Moments of a positive wave function for a quadratic-plus-sextic potential in three dimensions

(a) A particle in three dimensions has H = −∇² + V with V = r⁶ − 10r² (ħ²/2m = 1). E₀ is its lowest energy with angular momentum ℓ = 2. Enclose E₀ by the method of Handy and Bessis, with no trial state.
(b) As in (a), with V = 4r⁶ − 10r².

Bounds are rounded outwards (lower ones down, upper ones up). Gaps and percentages come from the rounded numbers as printed.

(a) Writing ψ = r²Yf(r), with Y a spherical harmonic, makes f a radial function in 7 dimensions, with ∇²f = f″ + 6f′/r and weight r⁶.

The lowest eigenfunction f is positive, so μₙ = (r²ⁿ e^(−r⁴/4), f) are moments of a positive measure; set μ₀ = 1. Moving H onto the test function gives Eμₙ = (H(r²ⁿ e^(−r⁴/4)), f), which fixes each next moment.

Eμ₀ = −μ₁ gives μ₁ = −E. Now μ₁ ≥ 0, that is E ≤ 0.

Eμ₁ = 3μ₂ − 14μ₀ gives μ₂ = (14 − E²)/3. By Cauchy–Schwarz, μ₀μ₂ − μ₁² ≥ 0, that is 7 − 2E² ≥ 0. Its real zeros are near −1.87083 and 1.87. It is negative for E ≤ −1.871, so E₀ > −1.871.

Eμ₂ = 7μ₃ − 36μ₁ gives μ₃ = (−E³ − 94E)/21. By Cauchy–Schwarz, μ₁μ₃ − μ₂² ≥ 0, that is −2E⁴ + 239E² − 686 ≥ 0. Its real zeros are near −10.8, −1.71545, 1.72 and 10.8. It is negative on [−1.715, 0], so E₀ < −1.715.

Eμ₃ = 11μ₄ − 66μ₂ gives μ₄ = (−E⁴ − 556E² + 6468)/231. By Cauchy–Schwarz, μ₂μ₄ − μ₃² ≥ 0, that is −2E⁶ + 863E⁴ − 98480E² + 316932 ≥ 0. Its real zeros are near −1.82036 and 1.82. It is negative on [−1.871, −1.821], so E₀ > −1.821.

So −1.821 ≤ E₀ ≤ −1.715, a gap of 1.0% of the height above the bottom of the well (10.4). Numerically (uncertified) E₀ ≈ −1.7749. On the same scale the lower bounds −1.871 and −1.821 miss it by 0.92% and 0.44%, and the upper bounds 0.000 and −1.715 by 17% and 0.58%.

(b) The lowest eigenfunction f is positive, so μₙ = (r²ⁿ e^(−r⁴/2), f) are moments of a positive measure; set μ₀ = 1. Moving H onto the test function gives Eμₙ = (H(r²ⁿ e^(−r⁴/2)), f), which fixes each next moment.

Eμ₀ = 8μ₁ gives μ₁ = E/8. Now μ₁ ≥ 0, that is E ≥ 0.

Eμ₁ = 16μ₂ − 14μ₀ gives μ₂ = (E² + 112)/128. By Cauchy–Schwarz, μ₀μ₂ − μ₁² ≥ 0, that is 112 − E² ≥ 0. Its real zeros are near −10.6 and 10.583. It is negative for E ≥ 10.6, so E₀ < 10.6.

Eμ₂ = 24μ₃ − 36μ₁ gives μ₃ = (E³ + 688E)/3072. By Cauchy–Schwarz, μ₁μ₃ − μ₂² ≥ 0, that is −E⁴ + 704E² − 37632 ≥ 0. Its real zeros are near −25.4, −7.63, 7.634 and 25.4. It is negative on [0, 7.6], so E₀ > 7.6.

So 7.6 ≤ E₀ ≤ 10.6, a gap of 20% of the height above the bottom of the well (15.3). Numerically (uncertified) E₀ ≈ 9.17. On the same scale the lower bounds 0.0 and 7.6 miss it by 60% and 10%, and the upper by 9.3%.